Is there a gap in a qubit chain with the move 1101 ↔ 1110?

Each site of an infinite chain has the states |0⟩, |1⟩, and H = Σhᵢ, where hᵢ acts on 4 consecutive sites as P₁ + (1/2)P₂, with orthogonal projectors on
P₁: |1101⟩ − |1110⟩
P₂: the span of |0111⟩, |1100⟩
Bound Δ, the infimum of the positive spectrum over all finite defects and domain walls between zero-energy states.

All bounds are rounded outwards (lower ones down, upper ones up). The percentage width comes from the printed bounds, as does the percentage after “at least”, which is rounded down.

The moves conserve the count N(1). Up to period 3, the repeating patterns on which no term acts are 0, 1, 01 and 001.

Upper bounds. H maps a finite defect in such patterns only to other shapes and positions of it, and any positive level among these is at least Δ. A search of hundreds of defects for low levels gave these examples:
- …000 11010 111… and …000 11100 111… form a closed class, which stays in place. On it 2H = [[2,−1], [−1,4]]. Here the lowest level is (3 − √2)/2 ≤ 0.7929.
- …000 111… cannot move. On it H = 1/2.
- …000 111 000… and …000 1101 000… form a closed class, which stays in place. On it 2H = [[3,−1], [−1,1]]. Here the lowest level is (2 − √2)/2 ≤ 0.292894.

On 5 sites, h₁+h₂ splits the strings on which it acts into connected classes:
00111 (and 5 more with this spectrum): 1/2
01101 01110 (and 1 more with this spectrum): [[1,−1], [−1,2]]/2, characteristic polynomial 4x² − 6x + 1, eigenvalues (3 − √5)/4, (3 + √5)/4
11011 11101 11110: [[1,−1,0], [−1,2,−1], [0,−1,1]]/2, eigenvalues 0, 1/2, 3/2

On 7 sites, h₁+h₂+h₃+h₄ has these lowest classes:
0001101 0001110 (and 6 more with this spectrum): [[1,−1], [−1,2]]/2, characteristic polynomial 4x² − 6x + 1, eigenvalues (3 − √5)/4, (3 + √5)/4
0011011 0011101 0011110 (and 1 more with this spectrum): [[1,−1,0], [−1,3,−1], [0,−1,2]]/2, characteristic polynomial 8x³ − 24x² + 18x − 3, eigenvalues 0.234, 0.826, 1.94
0110110 0111010 0111100: [[1,−1,0], [−1,3,−1], [0,−1,3]]/2, characteristic polynomial 8x³ − 28x² + 26x − 5, eigenvalues 0.259, 1.16, 2.09
1101101 1101110 1110101 1110110 1111001 1111010 1111100: [[2,−1,−1,0,0,0,0], [−1,3,0,−1,0,0,0], [−1,0,2,0,−1,0,0], [0,−1,0,2,0,−1,0], [0,0,−1,0,2,0,0], [0,0,0,−1,0,2,−1], [0,0,0,0,0,−1,2]]/2, characteristic polynomial (x − 1)(2x − 3)(2x² − 4x + 1)(4x³ − 12x² + 8x − 1), eigenvalues 0.162, (2 − √2)/2, 0.730, 1, …
1101111 1110111 1111011 1111101 1111110: [[2,−1,0,0,0], [−1,3,−1,0,0], [0,−1,2,−1,0], [0,0,−1,2,−1], [0,0,0,−1,1]]/2, characteristic polynomial (2x − 1)(2x − 3)(8x³ − 24x² + 16x − 1), eigenvalues 0.0696, 1/2, 0.873, 3/2, …

A short certificate, checked exactly, is M = 0.23{h₁,h₂} + 0.27{h₂,h₃} + 0.25{h₃,h₄} + 0.2{h₄,h₅} + 0.05{h₅,h₆} + 0.4{h₁,h₃} + 0.3{h₂,h₄} + 0.2{h₃,h₅} + 0.1{h₄,h₆} + 0.4{h₁,h₄} + 0.4{h₂,h₅} + 0.2{h₃,h₆} + 0.6{h₁,h₅} + 0.4{h₂,h₆} + {h₁,h₆} + ΣᵢΣ_P aᵢ(P) g(P) Pᵢ ≥ 0, where h = Σg(P) P:
projector | g | a₁, a₂, a₃, a₄, a₅, a₆ | g − Σa
P₁ | 1 | 0.15, 0.2, 0.15, 0.2, 0.12, 0.05 | 0.13
P₂ | 1/2 | 0.01, 0.1, 0.13, 0.07, 0.03, 0.03 | 0.13
The anticommutators have total weight 1 at each distance up to 5, as in H², and farther terms commute and have products ≥ 0. So the translates of M add up to at most H² − 0.13H, and Δ ≥ 0.13.

Lower bounds. Let εₘ be the least nonzero level of m consecutive terms with open ends. Terms more than 3 apart commute, so their products are ≥ 0, and ‖h‖ ≤ 1. Squaring the block and adding its translates, as Knabe did, then gives Δ ≥ (mεₘ − 3²)/(m − 3), which no length below makes positive. More flexibly, a semidefinite program makes Σᵢⱼhᵢhⱼ/(m − |i − j|) − γΣhᵢ/m + Y⊗1 − 1⊗Y ≥ 0 on the block, where Y acts on the excited states of m − 1 terms, within each class of strings that they connect. Over all translates Y cancels and only distant products are missing, so H² ≥ γH and Δ ≥ γ.
m | largest matrix | εₘ ≥ | in the class of | unknowns in Y | γ | seconds
4 | 7 | 0.0695 | 1101111 | 51 | 0.0864 | 0.2
5 | 12 | 0.0711 | 11011111 | 140 | 0.2865 | 0.5
6 | 18 | 0.0714 | 110111111 | 373 | 0.292893 | 1
7 | 30 | 0.0714 | 1101111111 | – | not run | 0.09
8 | 55 | 0.0714 | 11011111111 | – | not run | 0.2
9 | 88 | 0.0714 | 110111111111 | – | not run | 0.3

What mattered at m = 6. Each version of that inequality is limited by a worst block state (uncertified), whose products at distance 0, 1, … add up to about the best γ, in units of its energy. With Y = 0 it has <1, 1, 5, 43, 29, 22% of its energy on successive terms, whereas Y forces equal shares.
version | % of its energy in the leading parts of h | products by distance | γ
Y = 0 | P₁: 82, P₂: 18 | 0.910, −0.762, −0.435, 0.191, ≈0, ≈0 | none
no products beyond distance 3 | P₁: 54, P₂: 46 | 0.770, −0.291, −0.020, −0.280 | 0.179
full | P₁: 50, P₂: 50 | 0.750, −0.707, 0.250, ≈0, ≈0, ≈0 | 0.292893

So 0.292893 ≤ Δ ≤ 0.292894, a width of under 0.001% of the upper bound. The level ε₉ ≤ 0.0715, with ≈0, ≈0, ≈0, <1, 1, 7, 40, 26, 26% of its energy on successive terms, lies at least 75% below Δ: the ends put it inside the bulk gap.